Casimir bounds for Cr₇V as a ring of 8

Sites 1…7 are Cr³⁺ (s = 3/2); site 8 is V⁴⁺ (s = 1/2). H = Σ J Sᵢ·Sⱼ over 8 bonds (model values, cm⁻¹):
J = 12 on 1–2, 2–3, 3–4, 4–5, 5–6, 6–7
J = 2 on 1–8, 7–8
Bound E₀, the lowest of its 32,768 energies, by splitting H into solvable pieces.

Bounds are rounded outwards (lower ones down, upper ones up). Gaps, the slack and its shares come from the printed numbers.

If H is a sum of pieces, E₀ is at least the sum of their lowest eigenvalues. S(A) sums the spins on the sites A, so S(A)² = Σ s(s+1) + 2Σ Sᵢ·Sⱼ. Two such spins of sizes a and b, coupled to c (written a ⊗ b → c), have S(A)·S(B) = [c(c+1) − a(a+1) − b(b+1)]/2. Images are under (1 7)(2 6)(3 5).

Minimizing each bond, E₀ ≥ −6×12×(3/2)×(3/2 + 1) − 2×2×(1/2)×(3/2 + 1) = −275. That would need S₂·S(1,3) = −2×3.75 = −7.5, below its minimum −6.

A star is a site with some of its neighbours. A linear program shares the couplings among stars:
  12 S₂·S(1,3) ≥ −12×(3/2)×(3 + 1) = −72; likewise S₆·S(5,7)
  12 S₄·S(3,5) ≥ −12×(3/2)×(3 + 1) = −72
  2 S₈·S(1,7) ≥ −2×(1/2)×(3 + 1) = −4
So E₀ ≥ −2×72 − 72 − 4 = −220.

Any state's mean energy bounds E₀ from above. A collinear state with 2, 4, 6, 8 down satisfies every bond and gives −6×27 − 2×1.5 = −165. In a coupled state Sᵢ acts as gᵢS(A) (projection theorem), with g = 1 at first. Joining A to B adds the energy K times the product S(A)·S(B), where K = Σ J gᵢgⱼ over the bonds between them:
  Align S(2,8) to 2: g = 1/4 for s = 1/2 and 3/4 for s = 3/2.
  Align S(5,7) to 3: g = 1/2.
  S(5,7) with S₆, 3 ⊗ 3/2 → 3/2: product (3.75 − 12 − 3.75)/2 = −6, K = 2×12×(1/2) = 12, energy −72; g scales by (12 − 6)/3.75 = 8/5 and −3/5.
  S₃ with S(5,6,7), 3/2 ⊗ 3/2 → 3: product (12 − 3.75 − 3.75)/2 = 2.25, K = 0, energy 0; g scales by 1/2 and 1/2.
  S(3,5,6,7) with S₄, 3 ⊗ 3/2 → 3/2: product (3.75 − 12 − 3.75)/2 = −6, K = 12×(1/2) + 12×(2/5) = 10.8, energy −64.8; g scales by (12 − 6)/3.75 = 8/5 and −3/5.
  S₁ with S(3…7), 3/2 ⊗ 3/2 → 3: product (12 − 3.75 − 3.75)/2 = 2.25, K = 0, energy 0; g scales by 1/2 and 1/2.
  S(1,3…7) with S(2,8), 3 ⊗ 2 → 1: product (2 − 12 − 6)/2 = −8, K = 12×(1/2)×(3/4) + 2×(1/4)×(1/2) + 12×(2/5)×(3/4) + 2×(1/4)×(8/25) = 8.51, energy −68.08.
So E₀ ≤ −72 − 64.8 − 68.08 = −204.88, with S = 1.

method | certified E₀ | relative gap to −212.28
8 bonds | ≥ −275.00 | 30%
+ 8 stars | ≥ −220.00 | 3.6%
+ mixtures of S(A)², S(B)², S(A)·S(B) (0.3 s) | ≥ −220.00 | 3.6%
SDP, ⟨O†O⟩ ≥ 0 for O linear in the spins (16 moments, <0.1 s) | ≥ −276.71 | 30%
SDP, O quadratic (214 moments, 0.3 s) | ≥ −213.37 | 0.51%
collinear | ≤ −165.00 | 22%
coupled | ≤ −204.88 | 3.5%
diagonalization (blocks ≤ 826, 1 s) | −212.29 to −212.28 | 0

Uncertified ⟨Sᵢ·Sⱼ⟩, averaged over images, in the ground state (coupled state in brackets): −3.13 (−3.00) on 1–2, −0.89 (−0.82) on 1–8, −2.72 (−2.70) on 2–3, −2.84 (−2.70) on 3–4. The last split's slack, −212.28 + 220 = 7.72, divides among its pieces by how far their means in that state (from unrounded correlations) exceed their minima:
piece | mean | minimum | share with images
12 S₄·S(3,5) | −68.27 | −72 | 48%
12 S₂·S(1,3) | −70.22 | −72 | 46%
2 S₈·S(1,7) | −3.57 | −4 | 6%

Diagonalization finds S = 1 for the ground state. It puts other total spins, led by 2, above −207.04, so at least 5.24 cm⁻¹ higher.